A moment bootstrap for the extended Hubbard model on the simple hexagonal lattice at n = 1

Spin-½ electrons move on an infinite three-dimensional lattice. The bond vectors, in the lattice basis, are of two types:
  α: (1,0,0), (0,1,0), (1,1,0), with t = 1, V = 3
  β (between layers): (0,0,1), with t = 0.25, V = 0.75
Each site has eight bonds.

  H = Σ_bonds [−t T_ij + V q_i q_j] + Σ_sites (U/2) q_i²,

with T_ij = Σ_σ (c†_iσ c_jσ + h.c.) and q_i = n_i − 1. Here U = 3. There is n = 1 electron per site, and e is the ground-state energy per site. Which families of operators raise the lower bound on e most?

Bounds on e are rounded outwards (lower ones down, upper ones up). Gaps and percentages come from the rounded bounds.

For any operators O_a, the matrix ⟨O_a† O_b⟩ is positive semidefinite. The expectation values (moments) of a ground state averaged over the symmetries of H obey this. So the least energy of all symmetric moments that do, and that have the given density, is a lower bound, which a sum of squares certifies. Sites are named by position, so 100 is the site at (1,0,0). The equation of motion
  [c↑(111), H] = −[c↑(001) + c↑(011) + c↑(101) + c↑(121) + c↑(211) + c↑(221)] − 0.25 [c↑(110) + c↑(112)] + 3(n↓(111) − ½) c↑(111) + 3 [q(001) + q(011) + q(101) + q(121) + q(211) + q(221)] c↑(111) + 0.75 [q(110) + q(112)] c↑(111)
suggests which O to try.

Positive density matrices on single bonds, kept throughout, give e ≥ −11.8235. At that optimum the amplitudes g = ⟨c†_i↑ c_j↑⟩ around a site have Σg² = 8 × 0.42214² ≈ 1.426, above Pauli's limit ⟨n↑⟩(1 − ⟨n↑⟩) = 0.500 × 0.500 ≈ 0.250. Operators are taken from windows: those of radius 0 to 2, counted in bonds, around the site 000 hold 1, 9 and 35 sites. Taking as O every c_i and c†_i in the largest window gives −10.1390. That optimum has Σg² = 6 × 0.1705² + 2 × 0.0898² ≈ 0.191. The site is empty, spin up, spin down or doubly occupied with probabilities 0.485, 0.015, 0.015 and 0.485, for which Cauchy–Schwarz allows 0.015(√0.485 + √0.485)² ≈ 0.029, so no state has these moments. Adding b_iσ = (2n_i,−σ − 1)c_iσ gives −8.8138. With windows of radius 0, 1 and 2 this bound is −11.8235, −8.9355 and −8.8138.

Upper bounds come from trial states. Uncorrelated sites, filled at random so as to minimize just the on-site terms, have energy 0. A Hartree–Fock state in a tripled cell (local spins up to 0.45, a net spin of 0.17 per site, densities that differ by up to 1.82 on equivalent sites) gives e ≤ −2.6761. Separate rods holding 7/12 of the bonds, in matrix-product states of bond dimension 50, give e ≤ −2.0277. A gap is the distance from a lower bound to −2.6761, relative to the energy 2.6761 gained over the uncorrelated sites.

Each round now tries every remaining family and keeps the best. One-site operators fill the window of radius 2, and the others that of radius 1, which has 14 bonds. Here a pair i, j is a bond; a triple i, j, k is any three connected sites; l is two bonds from i; S is the spin. Adjoints and all spin components are included. The 4-site ρ is the density matrix of the sites 000 001 010 110. A ground state also has ⟨[H, O]⟩ = 0, which is tried for number-conserving O of low degree whose equation needs no new moments. Each entry is the rise of the rounded lower bound, in percent of the distance 6.1377 from −8.8138 to the upper bound, and 0 stands for anything under 0.05.
family | new moments at first | round 1 | round 2 | round 3 | round 4 | round 5 | round 6
{n_i, n_i², S_i, c†_i c_j} | 172 | 71.0 | 1.8 | 1.0 | kept | kept | kept
{c_i c_i, c_i c_j} | 60 | 8.7 | 0 | 0 | 0.4 | 0 | 0
q_i c_j | 112 | 73.2 | kept | kept | kept | kept | kept
S_i c_j | 124 | 0.7 | 3.4 | 0.8 | 0.9 | 0.5 | kept
c†_i c_j c_j | 112 | 0.4 | 0.6 | 0.3 | 0.2 | 0.5 | 0.5
S_i S_j | 22 | 0 | 0 | 0 | 0.1 | 0.1 | 0.1
S_i b_j | 124 | 0.7 | 0 | 0.3 | 0.6 | 0.4 | 0.4
c_i c_j c_k | 290 | 65.3 | 6.1 | 0.2 | 0.9 | kept | kept
S_i c_l | 220 | 0 | 0.1 | 0 | 0 | 0.1 | 0.1
4-site ρ | 463 | 73.0 | 8.2 | kept | kept | kept | kept
⟨[H, O]⟩ = 0 | 0 | no equations | no equations | no equations | 0.3 | 0.2 | 0.8
Once q_i c_j is in, the gain from S_i c_j grows from 0.7% to 3.4%. Once {n_i, n_i², S_i, c†_i c_j} is in, the gain from c_i c_j c_k grows from 0.2% to 0.9%. Most of what {n_i, n_i², S_i, c†_i c_j} offered in round 1 is also supplied by q_i c_j. Most of what 4-site ρ offered in round 1 is also supplied by q_i c_j.

In the ladder each row adds to those above it. The last columns are some uncertified means at one optimum. Sums and limits use their unrounded values.
added | moments | largest matrix | seconds for this solve alone | lower bound | gap | q_i² | T_ij on α | q_i q_j on α | T_ij on β | q_i q_j on β | Σg² | its Cauchy–Schwarz limit
bonds only | 18 | 4 | <0.1 | −11.8235 | 342% | 0.768 | 1.689 | −0.768 | 1.689 | −0.768 | 1.426 | 0.178
c_i | 37 | 35 | <0.1 | −10.1390 | 279% | 0.970 | 0.682 | −0.970 | 0.359 | −0.970 | 0.191 | 0.029
b_i | 75 | 70 | 0.1 | −8.8138 | 229% | 0.943 | 0.334 | −0.943 | 0.116 | −0.943 | 0.044 | 0.053
q_i c_j | 187 | 98 | 0.3 | −4.3198 | 61% | 0.921 | 0.342 | −0.446 | 0.093 | −0.855 | 0.045 | 0.073
4-site ρ | 630 | 98 | 1 | −3.8155 | 43% | 0.715 | 0.515 | −0.321 | 0.204 | −0.533 | 0.105 | 0.204
{n_i, n_i², S_i, c†_i c_j} | 771 | 99 | 1 | −3.7515 | 40% | 0.736 | 0.491 | −0.323 | 0.209 | −0.567 | 0.096 | 0.194
c_i c_j c_k | 996 | 99 | 2 | −3.6957 | 38% | 0.746 | 0.481 | −0.320 | 0.228 | −0.575 | 0.093 | 0.190
S_i c_j | 1080 | 126 | 3 | −3.6629 | 37% | 0.745 | 0.472 | −0.319 | 0.251 | −0.574 | 0.092 | 0.190
⟨[H, O]⟩ = 0 | 1080 | 126 | 3 | −3.6126 | 35% | 0.762 | 0.463 | −0.318 | 0.261 | −0.580 | 0.089 | 0.181
all the others at once | 1735 | 226 | 14 | −3.5825 | 34% | 0.759 | 0.460 | −0.316 | 0.262 | −0.574 | 0.088 | 0.183
A spin with eight neighbours has Σ_j S_i·S_j ≥ −2.5. In the row 'b_i', a site holds a spin with probability 0.056, which allows −0.140, yet the sum is −0.152. The later rows respect this to 0.01.

From the bound −3.6126 after round 6, leaving out c_i costs 0.1700; q_i c_j costs 0.1658; {n_i, n_i², S_i, c†_i c_j} costs 0.0922; b_i costs 0.0840; S_i c_j costs 0.0738; ⟨[H, O]⟩ = 0 costs 0.0503; c_i c_j c_k costs 0.0408; 4-site ρ costs 0.0213.

The gap 0.9064 of the best bound splits among the terms of H by the difference of their uncertified means:
term | coefficient per site | mean in the bound | in the best trial state | part of the gap
q_i² | 1.5 | 0.7589 | 0.6440 | −0.1724
T_ij on α bonds | −3 | 0.4602 | 0.2656 | 0.5838
q_i q_j on α bonds | 9 | −0.3160 | −0.2915 | 0.2205
T_ij on β bonds | −0.25 | 0.2621 | 0.0522 | 0.0525
q_i q_j on β bonds | 0.75 | −0.5742 | −0.2782 | 0.2220

Result: −3.5825 ≤ e ≤ −2.6761, a gap of 34%.